Free energy of a sixteen-vertex model on the square lattice

Each edge of the infinite square lattice is empty (0) or carries a bond (1). A vertex has Boltzmann weight 1 with no bond, one bond, two bonds in line or two bonds at a right angle; 2 with four bonds; and is otherwise forbidden. Bound κ = lim Z^(1/N), where Z sums these weights on a rectangle of N vertices, with the outgoing edges free. The free energy per vertex is −kT ln κ.

Bounds are rounded outwards (lower ones down, upper ones up). Gaps and percentages come from the printed numbers.

Let λₙ and μₙ be the growth factors of Z per row on an open strip and on a cylinder, with rows of n vertices. Building Z column by column instead uses a matrix S that is symmetric, because the weights are mirror symmetric. Rayleigh's principle for S, with half of a strip as trial vector, gives κ^(n−m) ≥ λₙ/λₘ for even m < n, and tr Sⁿ gives κⁿ ≤ μₙ for even n (Calkin–Wilf).

Each growth factor is the top eigenvalue of a transfer matrix T, in which a row stands for the n edges that lead to the next. Rows equivalent under spatial symmetry form one class. Entry (i, j) sums the weights of all rows of class j that can follow one of class i. Rows that are forbidden, or that nothing can follow, are left out.

With no vertices a row is one free edge, so λ₀ = 2.
Strip of 1, on 0, 1: T = [4 3; 3 3], so λ₁ = (7 + √37)/2 ≈ 6.5414.
Strip of 2, on 00, 01, 11: T = [8 12 5; 6 11 4; 5 8 5] has the characteristic factor x³ − 24x² + 54x − 29, so λ₂ ≈ 21.557.
Cylinder of 2, joined both ways round, on 00, 01, 11: T = [4 6 3; 3 6 1; 3 2 5] has the characteristic factor x² − 11x + 1, so μ₂ = (11 + 3√13)/2 ≈ 10.908.
Strip of 3, on 000, 001, 010, 011, 101, 111: T = [16 24 12 20 9 8; 12 21 10 16 9 7; 12 20 12 16 8 6; 10 16 8 16 7 6; 9 18 8 14 9 5; 8 14 6 12 5 9] maps (37, 31, 31, 26, 26, 22) to (2638, 2209, 2192, 1844, 1847, 1556), so 2192/31 ≤ λ₃ ≤ 2638/37. Numerically, λ₃ ≈ 71.062.
Cylinder of 3, on 000, 001, 011, 111: T = [8 18 15 4; 6 16 12 4; 5 12 13 1; 4 12 3 9] maps (25, 21, 17, 15) to (893, 750, 613, 538), so 750/21 ≤ μ₃ ≤ 613/17. Numerically, μ₃ ≈ 35.826.
Strip of 4, on 0000, 0001, 0010, 0011, 0101, 0110, 0111, 1001, 1011, 1111: T = [32 48 48 40 36 20 32 18 30 13; 24 42 38 31 33 16 27 18 27 11; 24 38 44 32 34 16 26 15 25 10; 20 31 32 33 26 12 22 12 26 11; 18 33 34 26 31 14 20 15 23 8; 20 32 32 24 28 20 24 13 20 8; 16 27 26 22 20 12 26 11 19 10; 18 36 30 24 30 13 22 18 24 10; 15 27 25 26 23 10 19 12 25 7; 13 22 20 22 16 8 20 10 14 17] maps (43, 36, 36, 30, 30, 30, 25, 30, 25, 21) to (10075, 8433, 8379, 7049, 7009, 6982, 5881, 7060, 5894, 4958), so 6982/30 ≤ λ₄ ≤ 4958/21. Numerically, λ₄ ≈ 234.25.
Cylinder of 4, on 0000, 0001, 0011, 0101, 0111, 1111: T = [16 48 40 18 32 7; 12 41 32 17 27 5; 10 32 29 14 22 6; 9 34 28 16 20 5; 8 27 22 10 26 1; 7 20 24 10 4 17] maps (59, 49, 41, 41, 34, 29) to (6965, 5789, 4843, 4826, 4020, 3416), so 4826/41 ≤ μ₄ ≤ 4020/34. Numerically, μ₄ ≈ 118.08.

Each eigenvalue lies between a Rayleigh quotient and the largest ratio (Tv)ᵢ/vᵢ of a positive vector (Collatz–Wielandt), and what follows uses those enclosures unrounded, or the exact values. The table takes the best m, and gives the least gap so far in ln κ over the estimated entropy, Δ ≈ 1.12 per vertex.
n | m | κ ≥ | κ ≤ | gap/Δ | time
1 | 0 | 3.2706 | – | – | <0.01 s
2 | 0 | 3.2830 | 3.3028 | 0.54% | <0.01 s
3 | 2 | 3.2963 | – | 0.18% | <0.01 s
4 | 2 | 3.296412 | 3.296436 | 0.00065% | <0.01 s
5 | 4 | 3.2964301 | – | 0.00016% | <0.01 s
6 | 4 | 3.2964301695 | 3.2964302163 | 1.3×10⁻⁶% | <0.01 s
7 | 6 | 3.2964302088 | – | 2.0×10⁻⁷% | <0.01 s

In ln κ, the row n = 4 lies 0.00049% of Δ below the best lower bound and 0.00016% above the best upper one, whereas the naive λ₄^(1/4) = 3.912 lies 15% above the upper.

Altogether 3.2964302088 ≤ κ ≤ 3.2964302163, so 1.1928401280 ≤ ln κ ≤ 1.1928401304. Averaging each vertex weight independently, like Pauling, gives κ ≈ 4 × 13/16 = 3.2500, whose logarithm lies 1.3% of Δ below the lower bound.